Dicke model of 10 + 1 qubits with a direct dipole coupling

Qubits with Pauli matrices X, Y, Z form groups of N = 10 and 1, and Σₛ sums over group s. They couple to an untruncated mode through q = a + a† and yₛ = ΣₛXᵢ/√Nₛ. In units of a's quantum,
H = a†a + 0.5Σ₁Zᵢ + Σ₂Zᵢ + 0.2qy₁ + 0.5qy₂ + 0.5y₁².
Enclose the ground energy E over all spin sectors, and ⟨q²⟩.

Bounds and percentage ranges are rounded outwards (lower ends down, upper ends up), and product states' energies are rounded up. Gaps and percentage errors come from the printed numbers.

With |A|² = A†A, a†a = |a − a†|²/4 + q²/4 − 1/2, so the commuting coordinates x = (q, y₁, y₂) have the potential xᵀKx/4, with K = [1, 0.4, 1; 0.4, 2, 0; 1, 0, 0]. The qubits' splittings are Δ = 1, 2. If each group were an oscillator (Holstein–Primakoff), the squared frequencies would be the eigenvalues of diag(1, 1, 2)(K + diag(0, 1, 2)), so z³ − 8z² + 16.84z − 5.36 = 0 and z ≈ 0.385, 3.04, 4.58. The unrounded roots estimate E as (Σ√z − 4)/2 − 6 ≈ −5.7484. A product state with ⟨X⟩ = 0, 0, and each mode in its best Gaussian state, gives E ≤ −5.5000. Ritz's method on 682 permutation-symmetric states about it gives E ≤ −5.7306, a gain of C ≈ 0.231.

From below, subtract |A|²/4 for one operator A on each mode and each qubit, as if the ground state were a Gaussian in x.
For a: A = (a − a†) + 0.86q + 0.16y₁ + 0.37y₂. Its commutator leaves (0.86 − 1)/2 = −0.07.
For a qubit of group 1: A = −icY + 0.94(X − y₁/√10) + (0.16q + 1.68y₁ − 0.02y₂)/√10. Its own X has the weight 0.94 + (1.68 − 0.94)/10 = 1.014, so c = 1/1.014 ≈ 0.98619 makes the commutator supply 0.5Z. In the sum over the group, Σ(X − y/√N)² = N − y² and its cross terms cancel, so the group costs 10(c² + 0.94²)/4 ≤ 4.6405.
For the single qubit: A = −icY + 0.47q − 0.02y₁ + 1.47y₂, with c = 2/1.47. Adding 1.52²(y₂² − 1)/4 = 0 makes its cost (c² + 1.52²)/4 ≤ 1.0404.
Let W's rows be the linear forms in x that end each A. What is left of K is
K + diag(0, 0.94², 1.52²) − WᵀW = [0.0139, 0.003, −0.0059; 0.003, 0.0352, 0.0038; −0.0059, 0.0038, 0.0122].
That is positive semidefinite, with the nonzero pivots 0.014, 0.035, 0.0090, so E ≥ −0.07 − 4.6405 − 1.0404 = −5.7509.

With more digits, and with parts of W left out:
restriction | lower bound | gap/C | time
no x in the mode's A (adiabatic) | −6.132 | 1.7 | 10 ms
W diagonal | −6.447 | 3.1 | 10 ms
no q in the qubits' A | −5.912 | 0.79 | 10 ms
no y in the mode's A | −5.785 | 0.24 | 10 ms
no restriction | −5.7363 | 0.025 | 10 ms
The oscillator estimate is too low by 5.2% to 7.8% of C.

Re-optimized squares give H + 0.05q² ≥ −5.6739 and H − 0.05q² ≥ −5.8117. Subtracting E ≤ −5.7306 and dividing shows 1.134 ≤ ⟨q²⟩ ≤ 1.622 in the ground state, where a's vacuum has 1.

With one thing changed, and C taken afresh in each row:
change | product state's ⟨X⟩ | its energy | oscillator estimate | E | gap/C
mode–qubit couplings × 0.25 | 0, 0 | −5.5000 | −5.6398 | [−5.6370, −5.6357] | 0.0096
× 0.5 | 0, 0 | −5.5000 | −5.6580 | [−5.6550, −5.6534] | 0.010
× 0.75 | 0, 0 | −5.5000 | −5.6915 | [−5.6868, −5.6843] | 0.014
× 1.5 | 0.074, 0.632 | −5.532 | unstable | [−5.929, −5.891] | 0.11
× 2 | 0.214, 0.922 | −5.987 | unstable | [−6.397, −6.251] | 0.55
each N × 4 | 0, 0 | −23.5000 | −23.7484 | [−23.7450, −23.7427] | 0.0095
each N × 20 | 0, 0 | −119.50000 | −119.74841 | [−119.74769, −119.74713] | 0.0023